Lowest level of a hexomino with free, hard and attractive walls

· · A B
C D E ·
F · · ·

In the union of these 6 unit squares, a particle has the energy ∫|∇ψ|² + ∮αψ², so that ∂ψ/∂n + αψ = 0 on the boundary. Here α = −1 along the top of AB; α = ∞ (hard, ψ = 0) along the bottom of B; and α = 0 (free, or Neumann) on every other wall. Bound the lowest eigenvalue λ, in the continuum, and decide its sign. Which shared edges matter most to the lower bound?

Bounds are rounded outwards (lower ones down, upper ones up). Gaps and losses come from the printed numbers.

Along a straight run of squares, the energy per unit probability is at least the lowest level of an interval with the same length and end coefficients.

direction | runs | length | α at the ends | level ≥
along x | AB | 2 | 0, 0 | 0
along x | CDE | 3 | 0, 0 | 0
along x | F | 1 | 0, 0 | 0
along y | AE | 2 | −1, 0 | −1.067
along y | B | 1 | −1, ∞ | 0
along y | CF | 2 | 0, 0 | 0
along y | D | 1 | 0, 0 | 0

No square's two runs are cheaper than A's, so slicing gives λ ≥ −1.067.

From above, try a piecewise bilinear ψ with these corner values:

 ·  · 16 16 14
 2  2  5  0  0
 2  2  2  3  ·
 2  2  ·  ·  ·

Summed over A to F, ∫|∇ψ|² = (1156 + 1360 + 0 + 36 + 60 + 0)/6 = 1306/3 and ∫ψ² = (3652 + 2704 + 144 + 288 + 246 + 144)/36 = 3589/18. The integral of ψ² is 1444/3 where α = −1. So λ ≤ −828/3589 ≤ −0.2307.

Hersch's method gives each shared edge its own number p, and adds p∫ψ² over that edge to the energy on one side and −p∫ψ² on the other, which changes nothing in total. Each square then separates into intervals with these Robin coefficients at their ends (α at walls), and λ is at least the lowest square's level. The table gives each interval's two coefficients and its ground state, with rounded constants and coordinates measured within the square, and adds up the exact levels, each rounded down.

square | x ends: ground state | y ends: ground state | level ≥
A | (0, 0.5): cos(0.653x) | (0.8, −1): cosh(1.03y + 1.0) | 0.426 − 1.067 = −0.641
B | (−0.5, 0): cosh(0.772(1−x)) | (∞, −1): y | −0.596
C | (0, −0.8): cosh(1.03x) | (0.5, 0): cos(0.653(1−y)) | −1.066 + 0.426 = −0.640
D | (0.8, −0.7): sinh(0.668x + 1.2) | (0, 0): 1 | −0.446
E | (0.7, 0): cos(0.751(1−x)) | (0, −0.8): cosh(1.03y) | 0.563 − 1.066 = −0.503
F | (0, 0): 1 | (0, −0.5): cosh(0.772y) | −0.596

Hence λ ≥ −0.641, set by A. Subdividing tightens this. Each row below uses the optimal p on its grid for the lower bound, and Rayleigh–Ritz with piecewise biquadratic functions for the upper one. The best trial state's kinetic energy is 1.83. Graded parts grow as 1:3:5:… from both ends.

parts per side | numbers p | functions | lower | upper | gap/kinetic energy | time
1 | 5 | 36 | −0.606 | −0.394 | 12% | 9 ms
2 equal | 34 | 120 | −0.565 | −0.423 | 7.8% | 10 ms
4 graded | 164 | 432 | −0.517 | −0.452 | 3.6% | 30 ms
8 graded | 712 | 1632 | −0.491 | −0.463 | 1.5% | 60 ms
16 graded | 2960 | 6336 | −0.479 | −0.467 | 0.66% | 0.2 s

The attraction pulls λ below zero, which the bilinear trial state is the first to prove.

The undivided squares give −0.6054 with optimal p. Here one edge at a time is held at p = 0, a plain Neumann cut, and the others are re-optimized.

edge | size of its best p | λ ≥ | loss
A–B | 0.51 | −0.9626 | 0.3572
A–E | 0.89 | −0.8822 | 0.2768
D–E | 0.78 | −0.6857 | 0.0803
C–D | 0.78 | −0.6248 | 0.0194
C–F | 0.51 | −0.6098 | 0.0044